Weighted cluster bounds for the Emery model on the CuO chain

Spin-½ holes move on an infinite one-dimensional lattice with sites A and B in each cell. A is copper, and the rest oxygen. Each cell's bonds, with the far end's cell offset in brackets, are A–B, B–A(1). Each site has two bonds.

  H = Σ_bonds [−t T_ij + V n_i n_j] + Σ_sites [U d_i + ε n_i],

with T_ij = Σ_σ (c†_iσ c_jσ + h.c.), n_i = n_i↑ + n_i↓ and d_i = n_i↑ n_i↓. Here t = 1 and V = 0.5; U = 8, ε = 0 on A; U = 4, ε = 2 on B. There are n = 1/2 holes per site, or 1 per cell, and e is the ground-state energy per site. How well do clusters of 2 to 8 sites bound e from below?

Bounds are rounded outwards (lower ones down, upper ones up), and levels are rounded down unless marked “about”. Unless stated otherwise, gaps and percentages come from the printed numbers.

Single bonds. Sharing each site's terms equally among its bonds writes H as a sum of two-site operators h.
  2 per cell (1 = A, 2 = B): h = −T_12 + 0.5 n_1 n_2 + 4 d_1 + 2 d_2 + n_2. Its covalent and even ionic singlets form [[1.5, −2], [−2, 4]]. With N = 0 to 4 holes the lowest levels are 0, 0.5 − 0.5√5 ≥ −0.6181, 2.75 − 0.25√89 ≥ 0.3915, 5.5 − 0.5√5 ≥ 4.3819 and 10.
A bond holds N = 1 on average, and that level lies on the levels' lower convex hull, so e ≥ −0.6181.

Upper bounds come from trial states. Uncorrelated sites, filled at random so as to minimize just the on-site terms, have energy 0. A Hartree–Fock state in a doubled cell (local spins up to 0.41, hardly any net spin) gives e ≤ −0.32351. Matrix-product states of bond dimension 16, 40 and 100 give e ≤ −0.33917, −0.33941 and −0.33943. A gap is the distance from a lower bound to −0.33943, relative to the energy 0.33943 gained over the uncorrelated sites.

Anderson's clusters. Averaging a ground state over the lattice's symmetries keeps its energy and gives equivalent terms equal means. So if a cluster operator h has the same total coefficient, for each type of term, as one cell of H − μ Σ n_i, then 2e − μ = ⟨h⟩, which is at least the lowest level λ of h over all sectors of particle number and Sᶻ. Each bound has its own best μ, and a cluster's means refer to a mixture of the lowest states of h with the right density. The table gives the lower bound on e when each total is shared equally, and when the shares are optimized. Sites are named by position, so B1 is site B of cell 1.
row | sites | bonds | largest sector | equal weights | optimized | gap | seconds
(a) | A0 B0 A1 | 2 | 9 | −0.39796 | −0.39796 | 17% | <0.1
(b) | A0 B0 A1 B1 | 3 | 36 | −0.44772 | −0.39532 | 16% | <0.1
(c) | A0 B0 A1 B1 A2 | 4 | 100 | −0.36575 | −0.35424 | 4.4% | 0.1
(d) | A0 B0 A1 B1 A2 B2 | 5 | 400 | −0.39681 | −0.35187 | 3.7% | 0.5
(e) | A0 B0 A1 B1 A2 B2 A3 | 6 | 1225 | −0.36002 | −0.34596 | 1.9% | 1
(f) | A0 B0 A1 B1 A2 B2 A3 B3 | 7 | 4900 | −0.38375 | −0.34579 | 1.9% | 29
With equal weights (b), (d) and (f) each lose to some smaller cluster. Optimized, (c) with 5 sites beats every equal-weight row.

Number the sites as listed, from 1. Row (b) has bonds 12 23 34. Its optimized weights, at μ = 0.37, round to
  h = −1.05 T_12 − 0.61 T_23 − 0.34 T_34 + 3.11 d_1 + 4.89 d_3 + 3.68 d_2 + 0.32 d_4 − 0.67 n_1 n_2 + 1.45 n_2 n_3 + 0.22 n_3 n_4 + 1.54 n_2 + 0.09 n_4 + 0.38 n_1 − 0.75 n_3.
With 0, 1, 2, … holes the lowest levels are about 0.00, −1.05, −1.161, −0.92, −0.26, 1.51, 4.91, 10.62, 18.52. The proved minimum gives e ≥ [−1.16068 + 0.37]/2 = −0.39534. A separate certificate, not shown, has less rounded coefficients, and its own minimum over all particle numbers gives −0.39532.

Row (c) has bonds 12 23 34 45. Its optimized weights, at μ = 0.48, round to
  h = −0.76(T_12 + T_45)/2 − 1.24(T_23 + T_34)/2 + 2.05(d_1 + d_5)/2 + 5.95 d_3 + 4(d_2 + d_4)/2 + 0.16(n_1 n_2 + n_4 n_5)/2 + 0.84(n_2 n_3 + n_3 n_4)/2 + 1.52(n_2 + n_4)/2 + 0.12(n_1 + n_5)/2 − 0.6 n_3.
The levels are about 0.00, −1.06, −1.189, −1.188, −0.60, 0.31, 1.71, 3.62, 6.82, 10.83, 18.08. The proved minimum gives e ≥ [−1.18902 + 0.48]/2 = −0.35451. A separate certificate with less rounded coefficients gives −0.35424.

Row (d) has bonds 12 23 34 45 56. Its optimized weights, at μ = 0.67, round to
  h = −0.3 T_12 − 0.54 T_23 − 0.61 T_34 − 0.42 T_45 − 0.13 T_56 + 0.6 d_1 + 5.42 d_3 + 1.98 d_5 + 1.66 d_2 + 2.3 d_4 + 0.04 d_6 + 0.04 n_1 n_2 + 0.36 n_2 n_3 + 0.43 n_3 n_4 + 0.25 n_4 n_5 − 0.08 n_5 n_6 + 0.6 n_2 + 0.63 n_4 + 0.1 n_6 + 0.06 n_1 − 0.61 n_3 − 0.12 n_5.
The levels are about 0.00, −1.05, −1.344, −1.374, −1.372, −1.25, −0.80, 0.11, 1.36, 3.64, 6.46, 10.69, 17.32. The proved minimum gives e ≥ [−1.37384 + 0.67]/2 = −0.35192. A separate certificate with less rounded coefficients gives −0.35187.

Row (e) has bonds 12 23 34 45 56 67. In its certificate, at μ = 0.664, h is the sum over rows of the coefficient times the average of the operators.
operators | equal share | mean at equal shares (uncertified) | optimized coefficient, rounded
T_ij, total −2:
  T_12, T_67 | 1/3 | 0.72 | −0.316
  T_23, T_56 | 1/3 | 0.65 | −0.676
  T_34, T_45 | 1/3 | 0.57 | −1.008
d_i on A, total 8:
  d_1, d_7 | 1/2 | 0.003 | 0.59
  d_3, d_5 | 1/2 | 0.01 | 7.41
d_i on B, total 4:
  d_2, d_6 | 2/3 | 0.01 | 2.012
  d_4 | 1/3 | 0.004 | 1.988
n_i n_j, total 1:
  n_1 n_2, n_6 n_7 | 1/3 | 0.08 | 0.103
  n_2 n_3, n_5 n_6 | 1/3 | 0.10 | 0.407
  n_3 n_4, n_4 n_5 | 1/3 | 0.07 | 0.49
n_i on B, total 1.336:
  n_2, n_6 | 2/3 | 0.23 | 0.647
  n_4 | 1/3 | 0.18 | 0.689
n_i on A, total −0.664:
  n_1, n_7 | 1/2 | 0.81 | 0.076
  n_3, n_5 | 1/2 | 0.77 | −0.74
The levels are about 0.00, −0.81, −1.344, −1.356, −1.356, −1.12, −0.86, −0.28, 0.38, 1.55, 3.22, 5.09, 8.28, 12.60, 17.34. The proved minimum gives e ≥ [−1.35596 + 0.664]/2 = −0.34598. A separate certificate with less rounded coefficients gives −0.34596. Equal weights let ⟨T_12⟩ exceed ⟨T_34⟩ by 0.15, and the optimum brings both to about 0.62.

Reweighting (e) gains 0.01406, or 68% of its gap at equal weights. By the unrounded bounds of separate runs, reweighting only T_ij gives 29% of that gain, only n_i gives 16%, only d_i gives 12% and only n_i n_j gives 11%. Reweighting all but T_ij gives 63%, all but n_i gives 76%, all but d_i gives 58% and all but n_i n_j gives 99%.

The gap 0.00653 of (e) splits among the terms of H by the difference of their uncertified means:
term | coefficient per site | mean in the bound | in the best trial state | part of the gap
T_ij | −1 | 0.61752 | 0.59520 | 0.02232
d_i on A | 4 | 0.00437 | 0.00363 | −0.00296
d_i on B | 2 | 0.00624 | 0.00563 | −0.00122
n_i n_j | 0.5 | 0.08304 | 0.07973 | −0.00166
n_i on B | 1 | 0.20008 | 0.19012 | −0.00996
These approximate parts add up to 0.00652.

Result: −0.34579 ≤ e ≤ −0.33943, a gap of 1.9%. The lower bound comes from row (f), by a separate certificate that is not shown. The best mean-field energy found, −0.32351, is too high by 0.01592 to 0.02228.